NH₃⁹⁺ as a triangle with a tail: a lower bound from the local energy, built term by term

An electron moves around these fixed nuclei, with positions (x, y, z) in bohr:
  1: charge 7 at (0, 0, 0)
  2: charge 1 at (−0.173, 0.1, 0)
  3: charge 1 at (−0.173, −0.1, 0)
  4: charge 1 at (0.205, 0, 0)
E is the ground-state energy. In atomic units, without the constant repulsion between the nuclei, H = −∇²/2 + V, where V is the sum over the nuclei of −(charge)/(distance from the nucleus). Write Δ for ∇².
A variational calculation with many Gaussians gives E ≈ −37.638 (computed). The task is to prove a lower bound without a basis set.

Terms that are alike share a coefficient, and are written as sums:
  Σ is over all the nuclei
  Σ_A is over nucleus 1
  Σ_B is over nuclei 2 and 3
  Σ_C is over nucleus 4
  Σ_K is over the pairs (1, 2) and (1, 3), 0.20 apart
  Σ_L is over the pair (1, 4), 0.21 apart
  Σ_M is over the pair (2, 3), 0.20 apart
Inside a sum, a is the electron's distance from the first nucleus and b from the second. So |∇a| = 1 and Δa = 2/a, and c = ∇a·∇b is the cosine of the angle between the directions to the two nuclei. Also r² = x² + y² + z².

The local energy of φ = exp(−S) is
  W = Hφ/φ = V + ΔS/2 − |∇S|²/2.
For any state ψ, integration by parts gives ⟨ψ|H − W|ψ⟩ = ∫|∇ψ − ψ∇φ/φ|²/2 ≥ 0, so E ≥ inf W (Barta's inequality). Here S must be finite inside the region. It may have cusps, but no kink across a surface, which would add a delta function to W. W is concave in the coefficients of S, so optimizing them is a convex problem with one constraint for each configuration, and only a few constraints are active. Adding a multiple of f to S changes W at the rate Δf/2 − ∇S·∇f. It can raise the best bound by at most its coefficient times the sum of these rates, weighted by the active constraints' Lagrange multipliers. Limits are for ε → 0⁺. Where W diverges, the constraint is that its leading coefficient is not negative, and the rates are those of that coefficient. The rates use the printed coefficients. Multipliers and optimized values are only computed. The multipliers add up to 1, apart from those where W diverges, and negligible ones are left out. “Proved” means that W ≥ the bound was verified for all configurations by interval arithmetic on boxes, with 1/r as a coordinate far away, and with each pole bounded through its coefficient. Proved bounds are rounded down, and the gaps and their percentages come from the bounds and E as printed.

Start with S = α Σ_A(a) + β Σ_B(a) + γ Σ_C(a), a product of orbitals on all the nuclei. W's poles at the nuclei must not be negative, so α ≥ 7, β ≥ 1 and γ ≥ 1. But far away all the ∇a are parallel, so |∇S|² tends to at least 100, and the best bound is only −50. S needs each cusp only near its own nucleus.

Each new term comes from a scan of simple ones, with additive constants sized from the variational calculation. Every candidate in turn is added, with all the coefficients roughly optimized, and one is picked by how close its bound comes to the computed E, with a penalty for a long formula. The other candidates shown are sampled afterwards, favouring those that gain, but leaving out any that beat it or nearly tie. Pairs of the candidates shown are tried too, though some may be skipped. A pair is kept only if it looks clearly better than those tried that include the term picked and have no tiny coefficient. The search also tries dropping a term that it added earlier. These tries are reported only when they are adopted.

Round 1. About 250 candidates are tried for a term δf, including these:
  f = Σ_K(ln(a² + b²)), Δf = Σ_K(12/(a² + b²) − 4a²/(a² + b²)² − 4b²/(a² + b²)² − 8abc/(a² + b²)²).
  f = ln(Σ_A(exp(−4a)) + Σ_B(exp(−4a)) + 0.5 Σ_C(exp(−4a))).
  f = ln(10 Σ_A(exp(−6a)) + Σ_B(exp(−6a)) + Σ_C(exp(−6a))).
  f = Σ_L(ln(a + b)), Δf = Σ_L(2/(a(a + b)) + 2/(b(a + b)) − 2(1 + c)/(a + b)²).
  f = Σ_K(ln(0.1 + (a − b)²)), Δf = Σ_K(4(a − b)/(a(0.1 + (a − b)²)) − 4(a − b)/(b(0.1 + (a − b)²)) + 4(1 − c)/(0.1 + (a − b)²) + 8(a − b)²(c − 1)/(0.1 + (a − b)²)²).
With all the coefficients optimized again:
  f | best δ | bound
  Σ_K(ln(a² + b²)) | no gain (meaning under about 1% of what is left to gain)
  ln(Σ_A(exp(−4a)) + Σ_B(exp(−4a)) + 0.5 Σ_C(exp(−4a))) | −0.57 | −38.9
  ln(10 Σ_A(exp(−6a)) + Σ_B(exp(−6a)) + Σ_C(exp(−6a))) | −0.61 | −38.2
  Σ_L(ln(a + b)) | 0.34 | −48.4
  Σ_K(ln(0.1 + (a − b)²)) | −0.12 | −41.2
Keep ln(10 Σ_A(exp(−6a)) + Σ_B(exp(−6a)) + Σ_C(exp(−6a))), so that S = α Σ_A(a) + β Σ_B(a) + γ Σ_C(a) + δ ln(10 Σ_A(exp(−6a)) + Σ_B(exp(−6a)) + Σ_C(exp(−6a))).
With δ = −0.6, γ = 0.3, β = 0.322 and α = 3.7, E ≥ −38.2 is proved, which leaves a gap of 0.56 to the computed E.
At the optimum, the active constraints are:
  (1) (0.06, 0, 0.12), 0.13 from nucleus 1: multiplier 0.57
  (2) (−0.195, 0, 0.108), 0.15 from nuclei 2 and 3: multiplier 0.43
  (3) (ε, 0, 0), on nucleus 1: εW → α − 5.51δ − 7 (to three digits), multiplier 1.3

Round 2. About 220 candidates are tried for a term ηf, including these:
  f = x/√(0.01 + r²), Δf = 3r²x/((0.01 + r²)²√(0.01 + r²)) − 5x/((0.01 + r²)√(0.01 + r²)).
  f = x²/√(0.1 + r²), Δf = −7x²/((0.1 + r²)√(0.1 + r²)) + 3r²x²/((0.1 + r²)²√(0.1 + r²)) + 2/√(0.1 + r²).
  f = ln(Σ(a)), for which, with m for the sum, ∇m = Σ((1)∇a), Δm = Σ(2/a) and Δf = Δm/m − |∇m|²/m².
  f = ln(Σ_A(exp(−8a)) + 5 Σ_B(exp(−8a)) + Σ_C(exp(−8a))).
  f = Σ_K(ln(0.1 + (a − b)²)).
With all the coefficients optimized again:
  f | rates at (1), (2), (3) | weighted sum | best η | bound
  x/√(0.01 + r²) | −27, 20, 0 | −6.8 | −0.012 | −38.13
  x²/√(0.1 + r²) | 1.5, −4.5, 0 | −1.1 | −0.025 | −38.16
  ln(Σ(a)) | −5.8, −7.7, 1.7 | −4.4 | −0.076 | −37.88
  ln(Σ_A(exp(−8a)) + 5 Σ_B(exp(−8a)) + Σ_C(exp(−8a))) | 21, −3.9, −2.5 | 7.0 | 0.0094 | −38.13
  Σ_K(ln(0.1 + (a − b)²)) | −4.4, 1.6, −5.7 | −9.2 | −0.012 | −38.09
Keep ln(Σ(a)), so that S = α Σ_A(a) + β Σ_B(a) + γ Σ_C(a) + δ ln(10 Σ_A(exp(−6a)) + Σ_B(exp(−6a)) + Σ_C(exp(−6a))) + η ln(Σ(a)).
With η = −0.08, δ = −0.63, γ = 0.37, β = 0.392 and α = 3.664, E ≥ −37.89 is proved, which leaves a gap of 0.25.
At the optimum, the active constraints are:
  (1) (0.1, 0.18, 0), 0.21 from nuclei 1 and 4: multiplier 0.74
  (2) (−0.15, 0, 0), 0.10 from nuclei 2 and 3: multiplier 0.24
  (3) (0.009, 0, 0), 0.0090 from nucleus 1: multiplier 0.02

Round 3. About 210 candidates are tried for a term ζf, including these:
  f = ln(5 Σ_A(exp(−15a)) + Σ_B(exp(−15a)) + Σ_C(exp(−15a))).
  f = Σ_K(ln(a + b)), Δf = Σ_K(2/(a(a + b)) + 2/(b(a + b)) − 2(1 + c)/(a + b)²).
  f = ln(Σ(1/(0.02 + a²))), for which, with m for the sum, ∇m = Σ((−2a/(0.02 + a²)²)∇a), Δm = Σ(8a²/(0.02 + a²)³ − 6/(0.02 + a²)²) and Δf = Δm/m − |∇m|²/m².
  f = ln(0.03 Σ_A(exp(−6a)) + Σ_B(exp(−6a)) + Σ_C(exp(−6a))).
  f = Σ_M(ln(a² + b²)), Δf = Σ_M(12/(a² + b²) − 4a²/(a² + b²)² − 4b²/(a² + b²)² − 8abc/(a² + b²)²).
  f = Σ_B(√(0.03 + a²)), Δf = Σ_B(3/√(0.03 + a²) − a²/((0.03 + a²)√(0.03 + a²))).
With all the coefficients optimized again:
  f | rates at (1), (2), (3) | weighted sum | best ζ | bound
  ln(5 Σ_A(exp(−15a)) + Σ_B(exp(−15a)) + Σ_C(exp(−15a))) | 54, 13, −1500 | 13 | 0.012 | −37.789
  Σ_K(ln(a + b)) | −36, 66, 860 | 6.4 | 0.0025 | −37.875
  ln(Σ(1/(0.02 + a²))) | 23, −35, −70 | 7.2 | 0.0064 | −37.854
  ln(0.03 Σ_A(exp(−6a)) + Σ_B(exp(−6a)) + Σ_C(exp(−6a))) | 16.6, −39.9, −21.7 | 2.3 | 0.0099 | −37.872
  Σ_M(ln(a² + b²)) | −29, 300, −28 | 50 | 0.0031 | −37.813
  Σ_B(√(0.03 + a²)) | −5.7, 15, −0.89 | −0.64 | −0.032 | −37.867
Keep ln(5 Σ_A(exp(−15a)) + Σ_B(exp(−15a)) + Σ_C(exp(−15a))), so that S = α Σ_A(a) + β Σ_B(a) + γ Σ_C(a) + δ ln(10 Σ_A(exp(−6a)) + Σ_B(exp(−6a)) + Σ_C(exp(−6a))) + η ln(Σ(a)) + ζ ln(5 Σ_A(exp(−15a)) + Σ_B(exp(−15a)) + Σ_C(exp(−15a))).
With ζ = 0.012, η = −0.085, δ = −0.7, γ = 0.36, β = 0.375 and α = 3.472, E ≥ −37.795 is proved, which leaves a gap of 0.16.
At the optimum, the active constraints are:
  (1) (0.036, 0.001, 0.074), 0.082 from nucleus 1: multiplier 0.44
  (2) (−0.26, 0.11, 0.16), 0.18 from nucleus 2: multiplier 0.32
  (3) (−0.15, 0, 0), 0.10 from nuclei 2 and 3: multiplier 0.14
  (4) (0.27, 0.2, 0), 0.21 from nucleus 4: multiplier 0.1

Round 4. About 200 candidates are tried for a term κf, including these:
  f = x/√(0.03 + r²), Δf = 3r²x/((0.03 + r²)²√(0.03 + r²)) − 5x/((0.03 + r²)√(0.03 + r²)).
  f = Σ_K(1/(0.1 + ab)), Δf = Σ_K(−2a/(b(0.1 + ab)²) − 2b/(a(0.1 + ab)²) − 2c/(0.1 + ab)² + 2a²/(0.1 + ab)³ + 2b²/(0.1 + ab)³ + 4abc/(0.1 + ab)³).
  f = Σ_K(1/(a + b)), Δf = Σ_K(−2/(a(a + b)²) − 2/(b(a + b)²) + 4(1 + c)/(a + b)³).
  f = Σ_A(√(0.01 + a²)), Δf = Σ_A(3/√(0.01 + a²) − a²/((0.01 + a²)√(0.01 + a²))).
  f = Σ_M(ab/(0.2 + a + b)), Δf = Σ_M(2a/(b(0.2 + a + b)) + 2b/(a(0.2 + a + b)) + 2c/(0.2 + a + b) − 2a(2 + c)/(0.2 + a + b)² − 2b(2 + c)/(0.2 + a + b)² + 4ab(1 + c)/(0.2 + a + b)³).
With all the coefficients optimized again:
  f | rates at (1), (2), (3), (4) | weighted sum | best κ | bound
  x/√(0.03 + r²) | −25, 9.9, 39, −9.7 | −3.3 | −0.012 | −37.760
  Σ_K(1/(0.1 + ab)) | −135, 171, −187, 171 | −14 | −0.0015 | −37.778
  Σ_K(1/(a + b)) | 120, 91, −160, 46 | 64 | 0.00054 | −37.766
  Σ_A(√(0.01 + a²)) | 5.3, −4.6, 0.96, −4.9 | 0.50 | 0.059 | −37.772
  Σ_M(ab/(0.2 + a + b)) | −0.49, −1.1, 1.9, −2.8 | −0.58 | −0.11 | −37.751
Keep Σ_M(ab/(0.2 + a + b)), so that S = α Σ_A(a) + β Σ_B(a) + γ Σ_C(a) + δ ln(10 Σ_A(exp(−6a)) + Σ_B(exp(−6a)) + Σ_C(exp(−6a))) + η ln(Σ(a)) + ζ ln(5 Σ_A(exp(−15a)) + Σ_B(exp(−15a)) + Σ_C(exp(−15a))) + κ Σ_M(ab/(0.2 + a + b)).
With κ = −0.11, ζ = 0.007, η = −0.09, δ = −0.65, γ = 0.368, β = 0.409 and α = 3.676, E ≥ −37.755 is proved, which leaves a gap of 0.12.
At the optimum, the active constraints are:
  (1) (0.036, 0.078, 0), 0.086 from nucleus 1: multiplier 0.5
  (2) (−0.3, 0.04, 0.16), 0.21 from nucleus 2: multiplier 0.41
  (3) (−0.13, 0.06, 0), 0.059 from nucleus 2: multiplier 0.09

Round 5. About 190 candidates are tried for a term νf, including these:
  f = ln(0.03 Σ_A(exp(−6a)) + Σ_B(exp(−6a)) + Σ_C(exp(−6a))).
  f = Σ_L(ln(a² + b²)), Δf = Σ_L(12/(a² + b²) − 4a²/(a² + b²)² − 4b²/(a² + b²)² − 8abc/(a² + b²)²).
  f = Σ_A(ln(0.03 + a²)), Δf = Σ_A(6/(0.03 + a²) − 4a²/(0.03 + a²)²).
  f = z²/(0.1 + r²), Δf = 2/(0.1 + r²) − 14z²/(0.1 + r²)² + 8r²z²/(0.1 + r²)³.
  f = Σ_L(ln(0.1 + ab)), Δf = Σ_L(2a/(b(0.1 + ab)) + 2b/(a(0.1 + ab)) + 2c/(0.1 + ab) − a²/(0.1 + ab)² − b²/(0.1 + ab)² − 2abc/(0.1 + ab)²).
  f = ln(0.03 Σ_A(exp(−15a)) + Σ_B(exp(−15a)) + Σ_C(exp(−15a))).
  f = x/√(0.03 + r²).
With all the coefficients optimized again:
  f | rates at (1), (2), (3) | weighted sum | best ν | bound
  ln(0.03 Σ_A(exp(−6a)) + Σ_B(exp(−6a)) + Σ_C(exp(−6a))) | 1.8, 20, −72 | 2.6 | 0.0054 | −37.742
  Σ_L(ln(a² + b²)) | 66, −29, −24 | 19 | 0.00076 | −37.742
  Σ_A(ln(0.03 + a²)) | 36, −28, 7.8 | 7.2 | 0.0025 | −37.742
  z²/(0.1 + r²) | 9.3, −1.2, 8.3 | 4.9 | 0.0022 | −37.742
  Σ_L(ln(0.1 + ab)) | 9.3, −18, −0.026 | −2.7 | −0.0079 | −37.736
  ln(0.03 Σ_A(exp(−15a)) + Σ_B(exp(−15a)) + Σ_C(exp(−15a))) | 53, 56, −240 | 28 | 0.00070 | −37.738
  x/√(0.03 + r²) | −24, 10, 36 | −4.7 | −0.012 | −37.709
Keep x/√(0.03 + r²), so that S = α Σ_A(a) + β Σ_B(a) + γ Σ_C(a) + δ ln(10 Σ_A(exp(−6a)) + Σ_B(exp(−6a)) + Σ_C(exp(−6a))) + η ln(Σ(a)) + ζ ln(5 Σ_A(exp(−15a)) + Σ_B(exp(−15a)) + Σ_C(exp(−15a))) + κ Σ_M(ab/(0.2 + a + b)) + νx/√(0.03 + r²).
With ν = −0.012, κ = −0.13, ζ = 0.008, η = −0.091, δ = −0.658, γ = 0.325, β = 0.429 and α = 3.649, E ≥ −37.712 is proved, which leaves a gap of 0.074.

In all, S = 3.649 Σ_A(a) + 0.429 Σ_B(a) + 0.325 Σ_C(a) − 0.658 ln(10 Σ_A(exp(−6a)) + Σ_B(exp(−6a)) + Σ_C(exp(−6a))) − 0.091 ln(Σ(a)) + 0.008 ln(5 Σ_A(exp(−15a)) + Σ_B(exp(−15a)) + Σ_C(exp(−15a))) − 0.13 Σ_M(ab/(0.2 + a + b)) − 0.012x/√(0.03 + r²)
gives E ≥ −37.712. The gap is 0.20% of the binding energy, −E.